The order of the low levels of Li₃He⁹⁺ (line with spacings R, 2R/3 and R, R = 1 bohr)

Two electrons move in the continuum around fixed nuclei: Li(1), Li(2), Li(3) and He lie on a line in that order, with spacings R, 2R/3 and R, where R = 1. In atomic units Ĥ = h₁ + h₂ + 1/r₁₂, with h = −∇²/2 − 3/r_Li(1) − 3/r_Li(2) − 3/r_Li(3) − 2/r_He. Energies omit the nuclear repulsion, 9/0.6667 + 6/1 + 9/1 + 6/1.6667 + 9/1.6667 + 6/2.6667 ≈ 39.75. The point group is C∞v, of whose rotations about the z axis only multiples of 45° are used to sort the states. Levels are numbered 1¹Σ⁺, 2¹Σ⁺, … in each sector. How much of their order can be proved?

Bounds are rounded outwards (lower ones down, upper ones up). Gaps come from the printed numbers.

The states of h below −3.01 are counted by the eigenvalues above 1 of its Birman–Schwinger kernel. Expanding that in 2024 Sturmians, with a bound on the rest, shows that eigenvalue number 27 is at most 0.975, so there are only 26: 10×σ + 5×π + 2×δ + φ. Gaussian orbitals |i⟩ approximate those, and δ + 3×π + 5×σ more allow for correlation. Bounds on their residuals prove h ≥ Σ eᵢ|i⟩⟨i| − 3.01(1 − P), where P projects on all 39. These are the main ones used below, with their radius about the centre of charge, their mean inverse distance from each kind of centre (which shows where they sit) and their e:

orbital | √⟨r²⟩ | ⟨1/r_Li(1)⟩ | ⟨1/r_Li(2)⟩ | ⟨1/r_Li(3)⟩ | ⟨1/r_He⟩ | e
1σ | 0.539 | 0.84 | 2.67 | 2.40 | 0.75 | −13.841
2σ | 0.954 | 1.73 | 1.57 | 1.72 | 0.72 | −10.777
3σ | 1.14 | 2.10 | 1.59 | 1.24 | 0.79 | −9.148
1π | 0.983 | 0.75 | 1.27 | 1.18 | 0.65 | −7.296
4σ | 1.4 | 0.64 | 0.91 | 1.36 | 2.02 | −7.077
5σ | 1.3 | 0.70 | 1.07 | 0.90 | 0.68 | −5.824

Without repulsion a configuration has its bare energy, the sum of its e. A state with an electron outside P is only known to lie above −13.841 − 3.01 = −16.851, a ceiling on every bound from these orbitals. Bazley's projection restores part of the repulsion: by Cauchy–Schwarz, 1/r₁₂ is at least the operator that is (Q r₁₂ Q)⁻¹ on a set Q of configurations and 0 elsewhere, so that replacement lowers every level. Here Q holds all 1521 products, and the true Ĥ in the same space gives upper bounds (23 s). Each gap is relative to the level's distance below the one-electron ion at −13.838.

level | leading configuration (uncertified) | its bare energy | lower | upper | gap
1¹Σ⁺ | (1σ)² 98% | −13.841 − 13.841 = −27.682 | −25.965 | −25.844 | 1.0%
1³Σ⁺ | 1σ 2σ 98% | −13.841 − 10.777 = −24.618 | −23.655 | −23.634 | 0.21%
2¹Σ⁺ | 1σ 2σ 90% | −13.841 − 10.777 = −24.618 | −23.274 | −23.203 | 0.76%
2³Σ⁺ | 1σ 3σ 98% | −13.841 − 9.148 = −22.989 | −22.049 | −22.021 | 0.34%
3¹Σ⁺ | 1σ 3σ 86% | −13.841 − 9.148 = −22.989 | −21.731 | −21.612 | 1.5%
4¹Σ⁺ | (2σ)² 93% | −10.777 − 10.777 = −21.554 | −20.367 | −20.291 | 1.2%
1³Π | 1σ 1π 99% | −13.841 − 7.296 = −21.137 | −20.121 | −20.096 | 0.40%
3³Σ⁺ | 1σ 4σ 99% | −13.841 − 7.077 = −20.918 | −20.099 | −20.074 | 0.40%
1¹Π | 1σ 1π 97% | −13.841 − 7.296 = −21.137 | −19.953 | −19.893 | 0.99%
5¹Σ⁺ | 1σ 4σ 91% | −13.841 − 7.077 = −20.918 | −19.937 | −19.846 | 1.5%
4³Σ⁺ | 2σ 3σ 99% | −10.777 − 9.148 = −19.925 | −19.161 | −19.135 | 0.49%
5³Σ⁺ | 1σ 5σ 99% | −13.841 − 5.824 = −19.665 | −18.856 | −18.836 | 0.40%

The same calculation puts every other level at −18.796 or above, so exactly 5·1 + 1·2 + 5·3 + 1·6 = 28 states lie lower, counting each level's spin and spatial degeneracy. The proved order is 1¹Σ⁺ < 1³Σ⁺ < 2¹Σ⁺ < 2³Σ⁺ < 3¹Σ⁺ < 4¹Σ⁺ < {1³Π, 3³Σ⁺} < {1¹Π, 5¹Σ⁺} < 4³Σ⁺ < 5³Σ⁺, with overlapping enclosures in braces. Repulsion puts 3³Σ⁺ below 1¹Π, although 1σ 4σ starts 0.219 above 1σ 1π.

Separate Temple–Lehmann bounds with correlated Gaussians narrow 1¹Σ⁺ to [−25.852751, −25.852519], 1³Σ⁺ to [−23.636097, −23.635257], 2¹Σ⁺ to [−23.20844, −23.20750], 3¹Σ⁺ to [−21.6250, −21.6220] and 1³Π to [−20.10047, −20.09842].

Where one configuration makes up at least half of both a triplet and a singlet of the same symmetry, the best of these enclosures test Hund's rule. The means are those of the pure configuration in each spin:

configuration | levels | ⟨r₁₂⟩ | ⟨1/r₁₂⟩ | singlet − triplet | lower level
1σ 2σ | 1³Σ⁺, 2¹Σ⁺ | 1.16, 0.870 | 1.01, 1.64 | [0.426817, 0.428597] | triplet
1σ 3σ | 2³Σ⁺, 3¹Σ⁺ | 1.21, 1.13 | 0.965, 1.37 | [0.3960, 0.4270] | triplet
1σ 1π | 1³Π, 1¹Π | 1.10, 0.975 | 1.07, 1.33 | [0.14542, 0.20747] | triplet
1σ 4σ | 3³Σ⁺, 5¹Σ⁺ | 1.40, 1.37 | 0.850, 1.05 | [0.137, 0.253] | triplet